LiH³⁺ at a bond length of 1.5 in a trap: finding a lower bound with a short, complete proof

An electron moves around two fixed nuclei on the z axis: A, of charge 3, at z = −0.75, and B, of charge 1, at z = 0.75. Its distances are a from A, b from B and r from the origin. A harmonic trap of frequency 2.5 is centred on the origin. E is the ground-state energy. In atomic units, without the constant Coulomb energy between A and B,
  H = −∇²/2 + V, with V = −3/a − 1/b + 25r²/8.
A large variational calculation gives a computed E, which guides the searches but is not used in the proofs. The task is to prove a lower bound without a basis set, and to find an upper bound.

Use the prolate spheroidal coordinates λ = 2(a + b)/3 and μ = 2(a − b)/3, and let p = λ² − μ², so that λ ≥ 1, −1 ≤ μ ≤ 1 and V = 225(−1 + λ² + μ²)/128 − 16λ/(3p) + 8μ/(3p). The lowest state is unique and has no nodes, so it is a function of λ and μ. With Δ = ∇²,
  |∇λ|² = 16(λ² − 1)/(9p), |∇μ|² = 16(1 − μ²)/(9p), ∇λ·∇μ = 0, Δλ = 32λ/(9p), Δμ = −32μ/(9p).

The local energy of φ = exp(−S) is
  W = Hφ/φ = V + ΔS/2 − |∇S|²/2.
For any state ψ of this form, integration by parts gives ⟨ψ|H − W|ψ⟩ = ∫|∇ψ − ψ∇φ/φ|²/2 ≥ 0, so E ≥ inf W (Barta's inequality). Here S must be finite inside the region. It may have cusps, but no kink across a surface, which would add a delta function to W. To be checked by hand, the proof must be short, so allow at most 20 terms in the numerator of W minus a constant, as one fraction in λ and μ. Limits are for ε → 0⁺. Proved bounds are rounded outwards.

A beam search adds simple terms to S one at a time, within that limit, with constants sized from the variational calculation. At each step it keeps up to three forms of S, judged by their gap to the computed E and the length of the numerator, and in all it tries about 120. The steps below retrace the start of the winning form, and show in hindsight that all but the last fall short of the final bound. Each new term is compared with others that are picked afterwards, from those that do clearly worse, or from the best few of those that are too long for the search.

Start with S = αλ + βμ, for which
  W = −8α²(λ² − 1)/(9p) − 8β²(1 − μ²)/(9p) + 225(−1 + λ² + μ²)/128 + 16(α − 3)λ/(9p) + 8(3 − 2β)μ/(9p).
A search over simple configurations finds a few that bound inf W from above.
  At λ = 1.2, μ = 1 (on the axis, 0.15 from B), W is W₁ = −8α²/9 + 160α/33 − 400β/99 − 6287/1056.
  At λ = 1.2, μ = −1 (on the axis, 0.15 from A), W is W₂ = −8α²/9 + 160α/33 + 400β/99 − 19087/1056.
So inf W ≤ W₁/2 + W₂/2 = −8α²/9 + 160α/33 − 4229/352 = −20919/3872 − 8(11α − 30)²/1089. Whatever the coefficients, that is at most −5.4.

Some candidates for a term γf, with all the coefficients optimized (computed):
  f | terms in the numerator | best γ | inf W
  ln(λ) | 9 | −0.98 | −5.01
  ln(2 + λ²μ²) | 25 | −0.50 | −3.93
  μ² | 8 | −0.29 | −3.49
  ln(3 + λ) | 16 | −14 | −4.89
  μ⁴ | 11 | −0.13 | −3.62
  λμ | 9 | no gain (meaning under about 1% of what is left to gain)
  1/(2 + μ) | 24 | −1.2 | −3.79
The winning form has f = μ², for which Δf = 32(1 − 3μ²)/(9p), so that S = αλ + βμ + γμ² and
  W = 16γ(1 − μ²)/(9p) − 8α²(λ² − 1)/(9p) + 225(−1 + λ² + μ²)/128 + 16(α − 3)λ/(9p) + 8(3 − 2β)μ/(9p) − 32γμ²/(9p) − 8(1 − μ²)(β + 2γμ)²/(9p).
A search over simple configurations finds a few that bound inf W from above.
  At λ = 1.2, μ = −1 (on the axis, 0.15 from A), W is W₁ = −8α²/9 + 160α/33 + 400β/99 − 800γ/99 − 19087/1056.
  At λ = 1.2, μ = −0.5 (0.53 from A), W is W₂ = −352α²/1071 − 200β²/357 + 400βγ/357 − 200γ²/357 + 640α/357 + 800β/1071 + 400γ/1071 − 966143/182784.
So inf W ≤ 33W₁/152 + 119W₂/152 = −77α²/171 − 25β²/57 + 50βγ/57 − 25γ²/57 + 140α/57 + 250β/171 − 250γ/171 − 1882319/233472, which is concave. Whatever the coefficients, that is at most −3.49.

Some candidates for a term δf, with all the coefficients optimized (computed):
  f | terms in the numerator | best δ | inf W
  μ⁴/λ² | 19 | −0.036 | −3.48
  μ³ | 10 | 0.028 | −3.48
  ln(1 + λ + μ) | 26 | −0.31 | −3.47
  μ⁶ | 14 | −0.013 | −3.45
  λ² | 9 | 0.49 | −3.07
The winning form has f = λ², for which Δf = 32(3λ² − 1)/(9p), so that S = αλ + βμ + γμ² + δλ².
The winning form has one more term, μ⁴, which raises inf W to about −2.990 (computed). But no short proof is found beyond this step, so stop here.
This step's optimum has α ≈ 1.65, β ≈ 1.32, γ ≈ −0.273 and δ ≈ 0.491. To leave room to round the coefficients, aim for E ≥ −3.08. No short proof of that is found, nor of E ≥ −3.1, so settle for E ≥ −3.2.

Round the coefficients to fractions one at a time, optimizing the rest again. Repeat with larger denominators, and keep the shortest proof found. With S = 1.65λ + 1.4μ − 0.25μ² + 0.5λ²,
  p(V + 3.2) = −16λ/3 + 923λ²/640 + 225λ⁴/128 + 8μ/3 − 923μ²/640 − 225μ⁴/128
  pΔS/2 = −8/9 + 44λ/15 + 8λ²/3 − 4/9 − 112μ/45 + 4μ²/3
  p|∇S|²/2 = 8(1.65 + λ)²(λ² − 1)/9 + 8(1 − μ²)(1.4 − 0.5μ)²/9
The variables separate, as p(W + 3.2) = F + G with
  F = 689/450 + 8λ/15 + 74239λ²/28800 − 44λ³/15 + 1001λ⁴/1152
  G = −164/75 + 64μ/45 + 13547μ²/9600 − 56μ³/45 − 1769μ⁴/1152
Numerically, F is lowest near λ = 1.00, at 2.578, and G near μ = −0.43, at −2.491. As p > 0, it is enough to prove F ≥ 2.53 and G ≥ −2.53.
Clearing the denominators of F,
  N = 28800(F − 2.53) = −28768 + 15360λ + 74239λ² − 84480λ³ + 25025λ⁴
Put λ = 1 + w, with w ≥ 0. Then
  N = 1376 + 10498w − 29051w² + 15620w³ + 25025w⁴
Rounding each coefficient down gives N ≥ 100Q, where
  Q = 13 + 100w − 300w² + 150w³ + 250w⁴
    Its terms come closest to cancelling near w = 0.58, so try simple squares, including some that are small there, and choose among them by linear programming:
    = (1 + 14w + 10w²)(3 − 5w)² + 4 + 4w + 5w² + 100w³
Clearing the denominators of G,
  M = 28800(2.53 + G) = 9888 + 40960μ + 40641μ² − 35840μ³ − 44225μ⁴
Put μ = 2v − 1, with 0 ≤ v ≤ 1. Then
  M = 1184 + 58116v − 468756v² + 1128480v³ − 707600v⁴ = 8(1 − v)(4 − 13v)²(9 + 520v) + 4560v²(1 − v²) + 32 + 196v + 6228v² + 4968v³
In the final forms, every term is a product of squares and of factors that are nonnegative in the allowed ranges, so W ≥ −3.2 everywhere, and E ≥ −3.2.

For an upper bound, try ψ = P exp(−S), with S = αλ and P a polynomial. With the parameters optimized (computed), a constant polynomial gives −1.514. Add up to three more terms, one at a time, for as long as each closes at least 5% of the gap to the computed E and leaves the working short.
For the first of them, 11 candidates are tried. The best, and a few of those that do clearly worse, would give:
  λ: −1.548
  μ: −2.497
  μ⁴: −1.540
  μ³: −2.140
Keep μ.
The other 10 are tried for the next term, and are listed in the same way:
  μ⁴: −2.794
  λμ: −2.497
  μ²: −2.844
Keep μ².
The other nine are tried for the next term, and are listed in the same way:
  λμ²: −2.844
  μ³: −2.911
  μ⁴: −2.849
Keep μ³.

Take S = 3λ and P = 3 − 5μ + 5μ² − 3μ³. By the variational principle E ≤ ⟨WP² + |∇P|²/2⟩/⟨P²⟩, where ⟨X⟩ is the mean of X with weight exp(−2S). Here
  W = V + ΔS/2 − |∇S|²/2 = 8/p − 225/128 + 8μ/(3p) − 8λ²/p + 225λ²/128 + 225μ²/128
  P² = 9 − 30μ + 55μ² − 68μ³ + 55μ⁴ − 30μ⁵ + 9μ⁶
  |∇P|²/2 = 8(25 − 100μ + 165μ² − 80μ³ − 109μ⁴ + 180μ⁵ − 81μ⁶)/(9p)
The volume element is proportional to λ² − μ², with μ from −1 to 1 and λ from 1 to ∞. Every integrand is then a polynomial times exp(−kλ), and the integrals Aₙ of λⁿ exp(−kλ) obey Aₙ = A₀ + nAₙ₋₁/k.
With the exact means, ⟨P²⟩ = 640/21 and ⟨WP² + |∇P|²/2⟩ ≈ −88.639, which proves E ≤ −2.908.

Together, −3.2 ≤ E ≤ −2.908, a window of 0.292.